Temple and Lehmann bounds for a double Gaussian well in two dimensions, |m| = 1

In the continuum in two dimensions, H = −∇² + V(r) (ħ = 1, mass ½), with V(r) = −15e^(−r²) + 20e^(−4r²). Bound the lowest level E with |m| = 1, using N-term polynomials in r times r^(3/2) e^(−1.25r) or in r² times r^(3/2) e^(−0.6r²) as reduced radial functions. Errors are relative to the binding energy.

Bounds are rounded outwards (lower ones down, upper ones up). Errors and the gap come from the printed numbers.

Temple's bound, E ≥ ⟨H⟩ − σ²/(ρ − ⟨H⟩) with σ² = ⟨H²⟩ − ⟨H⟩², follows from (H − E)(H − ρ) ≥ 0. It needs a ρ above ⟨H⟩ and no higher than the rest of this sector's spectrum. Bargmann's limit on the number of levels, ∫ r max(−V, 0) dr/2 ≈ 2.555, doesn't exclude a second one, but a validated node count does, so ρ = 0. For reference, node counting gives −1.09315 < E < −1.09314. The tables give the N-term Ritz upper bound, that state's variance and Temple bound, and Lehmann's lower bound. Brackets give errors from the middle of the node count's interval.

For u = r^(3/2) e^(−1.25r), Hu/u = 3.75/r − 1.5625 − 15e^(−r²) + 20e^(−4r²). ⟨1/r⟩ = 5/6 ≈ 0.83333333, ⟨e^(−r²)⟩ ≈ 0.21730853 and ⟨e^(−4r²)⟩ ≈ 0.045660822, so ⟨H⟩ ≈ −0.783912. The square is 14.0625/r² − 11.71875/r + 2.44140625 − 112.5e^(−r²)/r + 46.875e^(−r²) + 225e^(−2r²) + 150e^(−4r²)/r − 62.5e^(−4r²) − 600e^(−5r²) + 400e^(−8r²), so ⟨H²⟩ ≈ 14.648438 − 9.765625 + 2.441406 − 34.660075 + 10.186337 + 24.136911 + 15.501817 − 2.853801 − 20.231455 + 6.846009 ≈ 6.24996 and σ² ≈ 5.6354. Temple subtracts 5.6354/0.78391 ≈ 7.189.
With u normalized and ru added, the matrices of 1, H and H² are S ≈ [[1, 1.6], [1.6, 3.2]], H ≈ [[−0.783912, −1.11777], [−1.11777, −0.643832]] and G ≈ [[6.24996, 1.24485], [1.24485, 5.16917]]. From the unrounded entries, Ritz's equation is λ² − 0.663301λ − 1.16359 ≈ 0. Lehmann's bound, the best Temple bound in the span, is the root below ρ of det(G − ρH − λ(H − ρS)), here λ² − 7.10781λ − 41.3018 ≈ 0.
N | Ritz | its σ² | its Temple bound | Lehmann
1 | −0.783 (28%) | 5.635 | −7.98 (630%) | −7.98 (630%)
2 | −0.7968 (27%) | 7.388 | −10.07 (821%) | −3.79 (247%)
3 | −0.866 (21%) | 4.11 | −5.62 (414%) | −2.92 (167%)
4 | −0.98 (10%) | 1.537 | −2.55 (133%) | −2.07 (89%)
6 | −1.067 (2.4%) | 2.40 | −3.32 (204%) | −2.02 (85%)
8 | −1.070 (2.1%) | 1.90 | −2.85 (161%) | −1.48 (35%)
At N = 8 (1.5 s), the Ritz state's innermost 1% of probability carries 74% of σ², and its outermost 1% carries under 1%.

For u = r^(3/2) e^(−0.6r²), Hu/u = 4.8 − 1.44r² − 15e^(−r²) + 20e^(−4r²). ⟨r²⟩ = 5/3 ≈ 1.6666667, ⟨e^(−r²)⟩ = 36/121 ≈ 0.29752066 and ⟨e^(−4r²)⟩ = 9/169 ≈ 0.053254438, so ⟨H⟩ ≈ −0.997721. The square is 23.04 − 13.824r² + 2.0736r⁴ − 144e^(−r²) + 43.2r²e^(−r²) + 225e^(−2r²) + 192e^(−4r²) − 57.6r²e^(−4r²) − 600e^(−5r²) + 400e^(−8r²), so ⟨H²⟩ ≈ 23.040000 − 23.040000 + 8.640000 − 42.842975 + 11.684448 + 31.640625 + 10.224852 − 1.179791 − 22.476587 + 6.805293 ≈ 2.49587 and σ² ≈ 1.5004. Temple subtracts 1.5004/0.99772 ≈ 1.504.
Adding r²u gives S ≈ [[1, 1.66667], [1.66667, 4.16667]], H ≈ [[−0.997721, −1.64745], [−1.64745, 1.37059]] and G ≈ [[2.49587, 3.91546], [3.91546, 24.6343]]. From the unrounded entries, Ritz's equation is λ² − 1.94755λ − 2.93873 ≈ 0. Lehmann's is λ² − 2.02282λ − 11.3077 ≈ 0.
N | Ritz | its σ² | its Temple bound | Lehmann
1 | −0.997 (8.8%) | 1.50 | −2.51 (130%) | −2.51 (130%)
2 | −0.997 (8.8%) | 1.50 | −2.51 (130%) | −2.51 (130%)
3 | −1.038 (5.0%) | 1.42 | −2.41 (120%) | −2.34 (114%)
4 | −1.059 (3.1%) | 1.09 | −2.09 (91%) | −1.98 (81%)
6 | −1.076 (1.6%) | 0.649 | −1.68 (54%) | −1.59 (45%)
8 | −1.0867 (0.59%) | 0.294 | −1.36 (24%) | −1.32 (21%)
At N = 8 (50 ms), the Ritz state's innermost 1% of probability carries 32% of σ², and its outermost 1% carries 5%.

With ρ = 0, the tables give at best −1.32 ≤ E ≤ −1.0867, a gap of 21%.